Pairing of 7 active electrons in shells of a cubic grain: quasi-spin bounds

Above two frozen levels, the model keeps six levels at ε = 0, 2, 3, 5, 8, 9 (in model units), with room for 3, 3, 1, 6, 3, 3 time-reversed pairs. Of the 7 electrons, one in level 4 stays unpaired (seniority 1), and its fixed energy 5 is left out. With p_j pairs in level j, and S₊ = Σ S_j₊ creating a pair in any state,
H = 4 p₂ + 6 p₃ + 10 p₄ + 16 p₅ + 18 p₆ − G S₊S₋, G = 2.5.
Bound the lowest energy E in this sector.

Bounds are rounded outwards (lower ones down, upper ones up), and the terms that go into them to the safe side. Gaps come from the printed numbers, unless stated otherwise.

Blocking leaves Ω = 3, 3, 1, 5, 3, 3 places for 3 pairs. The levels are quasi-spins 3/2, 3/2, 1/2, 5/2, 3/2, 3/2, with S_j₊S_j₋ = p_j(Ω_j − p_j + 1). The Fermi sea p = (3, 0, 0, 0, 0, 0) gives E ≤ 0 − 2.5·(3·1) = −7.5. The total quasi-spin is ≤ 9, so its Casimir gives S₊S₋ ≤ 3·16 = 48 and E ≥ 0 − 2.5·48 = −120. The state φ that attains 48 fills each level to 1/6, and has energy (1/6)·170 − 120 ≤ −91.6.

Cauchy–Schwarz. With weights w = 0.206, 0.185, 0.059, 0.269, 0.143, 0.138 of sum 1, S₊S₋ ≤ Σ S_j₊S_j₋/w_j, so H ≥ Σ f_j(p_j) with convex f_j:
f₁ = −(2.5/0.206) p(4 − p), increments −36.4, −12.1, 12.1
f₂ = 4 p − (2.5/0.185) p(4 − p), increments −36.5, −9.5, 17.5
f₃ = 6 p − (2.5/0.059) p(2 − p), increments −36.4
f₄ = 10 p − (2.5/0.269) p(6 − p), increments −36.5, −17.9, 0.7, 19.3, 37.9
f₅ = 16 p − (2.5/0.143) p(4 − p), increments −36.4, −1.5, 33.5
f₆ = 18 p − (2.5/0.138) p(4 − p), increments −36.3, −0.1, 36.1
The 3 smallest increments end at −36.4 (next: −36.4) and give p = (0, 1, 0, 1, 1, 0), so E ≥ 0 − 36.55 + 0 − 36.47 − 36.45 + 0 ≥ −109.5.

Schur complement. The state φ draws 3 of 18 places without replacement, so its energy variance is (3·15/17)·[2324/18 − (170/18)²] ≤ 105.66. Orthogonal to φ the quasi-spin is ≤ 8, so S₊S₋ ≤ 2·15 and H ≥ 0 − 2.5·30 = −75. With φ's energy rounded down, the lower root of (−91.67 − E)(−75 − E) = 105.66 gives E ≥ −96.57.

Two-level pieces. Write H as a sum of five pieces, each with one step of the spectrum and a share of G, so that E is at least the sum of their minima. With q pairs above level k, a piece is tridiagonal in q, for two quasi-spins that Perron–Frobenius makes maximal.
k | piece | quasi-spins | q | lowest ≥
1 | 4 q − 0.575 S₊S₋ | 3/2, 15/2 | 0 to 3 | −18.29
2 | 2 q − 0.325 S₊S₋ | 3, 6 | 0 to 3 | −12.04
3 | 4 q − 0.65 S₊S₋ | 7/2, 11/2 | 0 to 3 | −24.77
4 | 6 q − 0.775 S₊S₋ | 6, 3 | 0 to 3 | −32.55
5 | 2 q − 0.175 S₊S₋ | 15/2, 3/2 | 0 to 3 | −7.75
Piece 1 has diagonal (−1.725, −6.925, −9.825, −10.425) and off-diagonal −0.575·(√45, √112, √117). Shifted by 18.29, its pivots are 16.6, 10.5, 4.93, 0.014 > 0.
Piece 2 has diagonal (−3.9, −5.15, −5.1, −3.75) and off-diagonal −0.325·(12, √220, √180). Shifted by 12.04, its pivots are 8.14, 5.02, 2.31, 0.068 > 0.
Piece 3 has diagonal (−9.75, −10.95, −9.55, −5.55) and off-diagonal −0.65·(√165, √240, √189). Shifted by 24.77, its pivots are 15.0, 9.18, 4.17, 0.083 > 0.
Summing all five, E ≥ −95.40.

Barta. No off-diagonal element of H is positive, so E is at least the least local energy Hψ/ψ of any ψ > 0. With the amplitude Π x_j^p_j on each placement of the 3 pairs, Hψ/ψ = Σ 2ε_j p_j − G[3 + (Σ p_j/x_j)(Σ (Ω_j − p_j) x_j)]. For x = 1, 0.9011, 0.8584, 0.7847, 0.6949, 0.6694, the five lowest of the 50 fillings p and the highest are
(0, 0, 0, 0, 3, 0): 48 − 2.5·(3 + 4.31717·12.4934) ≥ −94.341
(0, 2, 1, 0, 0, 0): 14 − 2.5·(3 + 3.384468·11.9175) ≥ −94.336
(0, 3, 0, 0, 0, 0): 12 − 2.5·(3 + 3.329265·11.8748) ≥ −94.336
(3, 0, 0, 0, 0, 0): 0 − 2.5·(3 + 3·11.5781) ≥ −94.336
(0, 0, 0, 3, 0, 0): 30 − 2.5·(3 + 3.82312·12.224) ≥ −94.335
(1, 0, 0, 0, 0, 2): 36 − 2.5·(3 + 3.98776·12.2393) ≥ −93.519
So E ≥ −94.341.

The projected BCS state (S₁₊ + 0.9 S₂₊ + 0.86 S₃₊ + 0.79 S₄₊ + 0.7 S₅₊ + 0.67 S₆₊)³|blocked⟩/3! has a squared norm of about 245, the t³ coefficient of (1 + t)³ (1 + 0.81 t)³ (1 + 0.7396 t) (1 + 0.6241 t)⁵ (1 + 0.49 t)³ (1 + 0.4489 t)³. It has ⟨p⟩ ≈ 0.708, 0.593, 0.183, 0.787, 0.379, 0.350 and, from unrounded values, Σ 2ε_j⟨p_j⟩ ≤ 23.709 and ⟨S₊S₋⟩ ≥ 47.09084, so E ≤ 23.709 − 2.5·47.09084 ≤ −94.018. Barta's least and greatest local energies Hψ/ψ for a converged ψ > 0 (50 components, 20 ms) give −94.020 ≤ E ≤ −94.019, with ⟨p⟩ ≈ 0.709, 0.599, 0.184, 0.784, 0.375, 0.349. That upper bound is a gain of 86.519 on the sea, of which this projected state misses 0.0012%.

The column G = 2.5 gives the gap from each lower bound above to −94.019, as a share of that gain. The other two use their own gains, and retuned, unrounded bounds.
method | G = 0.625 | G = 2.5 | G = 10 | time
Casimir | 222% | 30% | 6.6% | <1 ms
Cauchy–Schwarz | 38% | 18% | 14% | 40 ms
Schur | 148% | 2.9% | 0.025% | <1 ms
two-level pieces | 35% | 1.6% | 0.082% | 0.1 s
Barta | 13% | 0.37% | 0.019% | 30 ms